Temple's inequality by Wick ordering in three dimensions

(a) A particle in three dimensions has H = −∇² + V with V = x⁴ + x²y²/4 + 2y⁴ − y²z/2 + x² + xz/10 + 4y² + z² (ħ²/2m = 1). E₀ is its lowest energy. Enclose E₀ from the mean and variance of H in a Gaussian.
(b) As in (a), with V = x⁴ + x²y²/4 + 2y⁴ − y²z/2 + 4x² + xz/10 + 4y² + z².

Bounds are rounded outwards (lower ones down, upper ones up), and energy variances are rounded up. Gaps and percentages come from the rounded numbers as printed.

(a) The ground state is unchanged by every reversal of coordinates that keeps V; let E₁ be the next such level. With V₀ = 169x²/100 + 121y²/25 + 81z²/100,
  V − V₀ = (x² + y²/8 − 37/100)² + (127/64)(y² − 16z/127 − 598/3175)² + (1/20)(x + z)² + (689/6350)(z − 23/53)² − 15087/66250
V₀'s first such excited state is the one that grows as z times its Gaussian, at 13/10 + 11/5 + 9/10 + 9/5 = 31/5, so E₁ ≥ 31/5 − 15087/66250 > 59/10 = ρ. If E₁ ≥ ρ, then (H − E₀)(H − ρ) ≥ 0, so a state of mean energy η < ρ and variance σ² gives Temple's bounds η − σ²/(ρ − η) ≤ E₀ ≤ η.

If a Gaussian φ² gives x the variance α, the Wick powers :x²: = x² − α, :x³: = x³ − 3αx and :x⁴: = x⁴ − 6αx² + 3α² are orthogonal, with ⟨(:xⁿ:)²⟩ = n!αⁿ. Mixed powers are their products. In them, the constant term of Hφ/φ is η and the rest gives σ².

Take φ = e^(−x² − 3y²/2 − z²/2), with variances (1/4, 1/6, 1/2). Then
  Hφ/φ = x⁴ + x²y²/4 + 2y⁴ − y²z/2 − 3x² + xz/10 − 5y² + 6
    = :x⁴: + (1/4):x²y²: + 2:y⁴: − (1/2):y²z: − (35/24):x²: + (1/10):xz: − (47/16):y²: − (1/12):z: + 153/32
  σ² = (3/32) + (1/4)²(1/144) + 2²(1/54) + (1/2)²(1/36) + (35/24)²(1/8) + (1/10)²(1/8) + (47/16)²(1/18) + (1/12)²(1/2) ≤ 0.926
with 52% of that from :y²:. So η = 153/32 and E₀ ≥ 153/32 − 0.926/(59/10 − 153/32) > 3.95.

Take φ = e^(−5x²/6 − 5y²/4 − z²/2), with variances (3/10, 1/5, 1/2). Then
  Hφ/φ = x⁴ + x²y²/4 + 2y⁴ − y²z/2 − 16x²/9 + xz/10 − 9y²/4 + 31/6
    = :x⁴: + (1/4):x²y²: + 2:y⁴: − (1/2):y²z: + (13/180):x²: + (1/10):xz: + (9/40):y²: − (1/10):z: + 113/24
  σ² = (243/1250) + (1/4)²(9/625) + 2²(24/625) + (1/2)²(1/25) + (13/180)²(9/50) + (1/10)²(3/20) + (9/40)²(2/25) + (1/10)²(1/2) ≤ 0.371
with 52% of that from :x⁴:. So η = 113/24 and E₀ ≥ 113/24 − 0.371/(59/10 − 113/24) > 4.39.

So 4.39 ≤ E₀ ≤ 4.71, a gap of 6.8% of the zero-point energy. Numerically (uncertified) E₀ ≈ 4.688. On the same scale the lower bounds 3.95 and 4.39 miss it by 16% and 6.4%, and the upper bounds 4.79 and 4.71 by 2.2% and 0.47%.

(b) With V₀ = 441x²/100 + 121y²/25 + 81z²/100,
  V − V₀ = (x² − 33/100)² + 2(y² − z/8 − 21/100)² + x²y²/4 + (1/4)(x + z/5)² + (119/800)(z − 6/17)² − 36657/170000
V₀'s first such excited state is the one that grows as z times its Gaussian, at 21/10 + 11/5 + 9/10 + 9/5 = 7, so E₁ ≥ 7 − 36657/170000 > 67/10 = ρ.

Take φ = e^(−x² − 3y²/2 − z²/2), with variances (1/4, 1/6, 1/2). Then
  Hφ/φ = x⁴ + x²y²/4 + 2y⁴ − y²z/2 + xz/10 − 5y² + 6
    = :x⁴: + (1/4):x²y²: + 2:y⁴: − (1/2):y²z: + (37/24):x²: + (1/10):xz: − (47/16):y²: − (1/12):z: + 177/32
  σ² = (3/32) + (1/4)²(1/144) + 2²(1/54) + (1/2)²(1/36) + (37/24)²(1/8) + (1/10)²(1/8) + (47/16)²(1/18) + (1/12)²(1/2) ≤ 0.957
with 50% of that from :y²:. So η = 177/32 and E₀ ≥ 177/32 − 0.957/(67/10 − 177/32) = 64089/13600 > 4.712.

Take φ = e^(−9x²/8 − 5y²/4 − z²/2), with variances (2/9, 1/5, 1/2). Then
  Hφ/φ = x⁴ + x²y²/4 + 2y⁴ − y²z/2 − 17x²/16 + xz/10 − 9y²/4 + 23/4
    = :x⁴: + (1/4):x²y²: + 2:y⁴: − (1/2):y²z: + (77/240):x²: + (1/10):xz: + (37/180):y²: − (1/10):z: + 29501/5400
  σ² = (128/2187) + (1/4)²(16/2025) + 2²(24/625) + (1/2)²(1/25) + (77/240)²(8/81) + (1/10)²(1/9) + (37/180)²(2/25) + (1/10)²(1/2) ≤ 0.243
with 63% of that from :y⁴:. So η = 29501/5400 and E₀ ≥ 29501/5400 − 0.243/(67/10 − 29501/5400) > 5.266.

So 5.266 ≤ E₀ ≤ 5.464, a gap of 3.6% of the zero-point energy. Numerically (uncertified) E₀ ≈ 5.4501. On the same scale the lower bounds 4.712 and 5.266 miss it by 14% and 3.4%, and the upper bounds 5.532 and 5.464 by 1.5% and 0.26%.